The equation of state of the spinless t–V model on a chain with four-rings, pentagons and four sites per cell

Spinless fermions move on an infinite one-dimensional lattice with sites A, B, C and D in each cell. Each cell's bonds, with the far end's cell offset in brackets, are of four types:
  α: A–B, A–C
  β: B–D, C–D
  γ: B–C(1)
  δ: C–D(1), D–B(1)
Coordination numbers are 2 for A, and 4 for B, C and D.

  H = Σ_bonds [−t T_ij + V n_i n_j],

with T_ij = c†_i c_j + h.c. and n_i = c†_i c_i. Here t = 1 and V = −1. Let e(n) be the ground-state energy per site at n fermions per site. What do bounds on it prove about the chemical potential, the charge gap at n = 1/2 and phase separation?

Bounds are rounded outwards (lower ones down, upper ones up), and the lines' intercepts down; a tiny safety margin can shift even round values. Percentages come from the printed numbers.

Lower bounds come from Anderson's argument. In a symmetry-averaged state equivalent terms have equal means, so one cell of H − μ Σ n_i has the same mean as any cluster operator h with the same total coefficient for each type of term. That mean is at least the lowest level of h over all particle numbers. The equivalent sites are B ~ C. The coefficients are optimized on the sites B0 A1 B1 C1 D1 D2, and then on B0 C0 D0 A1 B1 C1 D1 A2 B2 C2 D2 B3 D3, in 3 s a point. Sites are named by position, so B1 is site B of cell 1. Upper bounds are from matrix-product states of bond dimension up to 56. The gap between the two is given relative to the energy that the upper bound gains over uncorrelated sites, filled at random.

At n = 1/2, with sites numbered from 1 as listed, the coefficients on six sites, at μ = −1.64, round to
  h = −0.42 T_23 − 1.58 T_24 − 0.46 T_35 − 1.54 T_45 − T_14 − 2 T_46 − 0.4 n_2 n_3 − 1.6 n_2 n_4 − 0.48 n_3 n_5 − 1.52 n_4 n_5 − n_1 n_4 − 2 n_4 n_6 + 1.64 n_2 + 0.56 n_1 + 0.3 n_3 + 2.42 n_4 + 0.8 n_5 + 0.84 n_6.
With 0, 1, 2, … fermions the lowest levels are about 0.00, −1.59, −1.838, −1.837, −1.842, −1.72, −0.44. The proved minimum gives e ≥ [−1.8416 − 1.64 × 2]/4 = −1.2804. A separate certificate, not shown, has less rounded coefficients, and its own minimum over all particle numbers gives −1.2799.

The table's other lower bounds, including all those on 13 sites, come from separate certificates that are not shown. Unless stated otherwise, what follows uses the better lower bound in each row. Each certificate holds at every density, as a line of slope μ below e(n).
n | lower bound, 6 sites | lower bound, 13 sites | upper bound | uncorrelated sites | gap | the better bound's line
1/8 | −0.4628 | −0.4099 | −0.3936 | −0.0273 | 4.4% | −0.1078 − 2.417n
1/4 | −0.8118 | −0.6957 | −0.6656 | −0.1094 | 5.4% | −0.1312 − 2.258n
3/8 | −1.0605 | −0.9683 | −0.9334 | −0.2461 | 5.1% | −0.1973 − 2.056n
1/2 | −1.2799 | −1.2149 | −1.1834 | −0.4375 | 4.2% | −0.2814 − 1.867n
5/8 | −1.4750 | −1.4163 | −1.3888 | −0.6836 | 3.9% | −0.5013 − 1.464n
3/4 | −1.6554 | −1.5906 | −1.5785 | −0.9844 | 2.0% | −0.6869 − 1.205n
7/8 | −1.7501 | −1.6839 | −1.6721 | −1.3398 | 3.6% | −1.2211 − 0.529n
Exactly, e(0) = 0 and e(1) = −1.75.

Since e is convex, its slopes on either side of n lie between those of any chords to a lower and a higher density. The best chords give:
  n = 1/8: μ ≥ (−0.4099 − 0)/0.125 ≥ −3.28 and μ ≤ (−0.9334 + 0.4099)/0.25 ≤ −2.09
  n = 1/4: μ ≥ (−0.6957 + 0.3936)/0.125 ≥ −2.42 and μ ≤ (−1.1834 + 0.6957)/0.25 ≤ −1.95
  n = 3/8: μ ≥ (−0.9683 + 0.3936)/0.25 ≥ −2.30 and μ ≤ (−1.1834 + 0.9683)/0.125 ≤ −1.72
  n = 1/2: μ ≥ (−1.2149 + 0.3936)/0.375 ≥ −2.20 and μ ≤ (−1.5785 + 1.2149)/0.25 ≤ −1.45
  n = 5/8: μ ≥ (−1.4163 + 1.1834)/0.125 ≥ −1.87 and μ ≤ (−1.5785 + 1.4163)/0.125 ≤ −1.29
  n = 3/4: μ ≥ (−1.5906 + 1.3888)/0.125 ≥ −1.62 and μ ≤ (−1.6721 + 1.5906)/0.125 ≤ −0.65
  n = 7/8: μ ≥ (−1.6839 + 1.5785)/0.125 ≥ −0.85 and μ ≤ (−1.75 + 1.6839)/0.125 ≤ −0.52
The charge gap at n = 1/2, the jump of the slope, is at most −1.45 + 2.20 = 0.75. Chords cannot show that it is positive.

If two densities coexist, e is linear between them. That rules out these pairs, and any that enclose them:
  0 and 1/4: mixed with weights 1/2 and 1/2, they have energy at least −0.3479, but e(1/8) ≤ −0.3936;
  1/4 and 5/8: mixed with weights 1/3 and 2/3, they have energy at least −1.1761, but e(1/2) ≤ −1.1834;
  3/8 and 3/4: mixed with weights 2/3 and 1/3, they have energy at least −1.1758, but e(1/2) ≤ −1.1834;
  5/8 and 7/8: mixed with weights 1/2 and 1/2, they have energy at least −1.5501, but e(3/4) ≤ −1.5785;
  3/4 and 1: mixed with weights 1/2 and 1/2, they have energy at least −1.6703, but e(7/8) ≤ −1.6721.

At a given μ the density minimizes e − μn. A line a + sn and a trial value Φ of e − μn then require a + (s − μ)n ≤ Φ.
  At μ = −2 the state with n = 3/8 reaches −0.1834, so n ≥ (−0.1834 + 0.1312)/(−2.258 + 2) ≥ 0.20 and n ≤ (−0.1834 + 0.5013)/(−1.464 + 2) ≤ 0.60.
  At μ = −1.7 the state with n = 1/2 reaches −0.3334, so n ≥ (−0.3334 + 0.1973)/(−2.056 + 1.7) ≥ 0.38 and n ≤ (−0.3334 + 0.5013)/(−1.464 + 1.7) ≤ 0.72.
  At μ = −1.3 the state with n = 3/4 reaches −0.6035, so n ≥ (−0.6035 + 0.5013)/(−1.464 + 1.3) ≥ 0.62 and n ≤ (−0.6035 + 1.2211)/(−0.529 + 1.3) ≤ 0.81.
  At μ = −0.9 the state with n = 3/4 reaches −0.9035, so n ≥ (−0.9035 + 0.5013)/(−1.464 + 0.9) ≥ 0.71 and n ≤ (−0.9035 + 1.2211)/(−0.529 + 0.9) ≤ 0.86.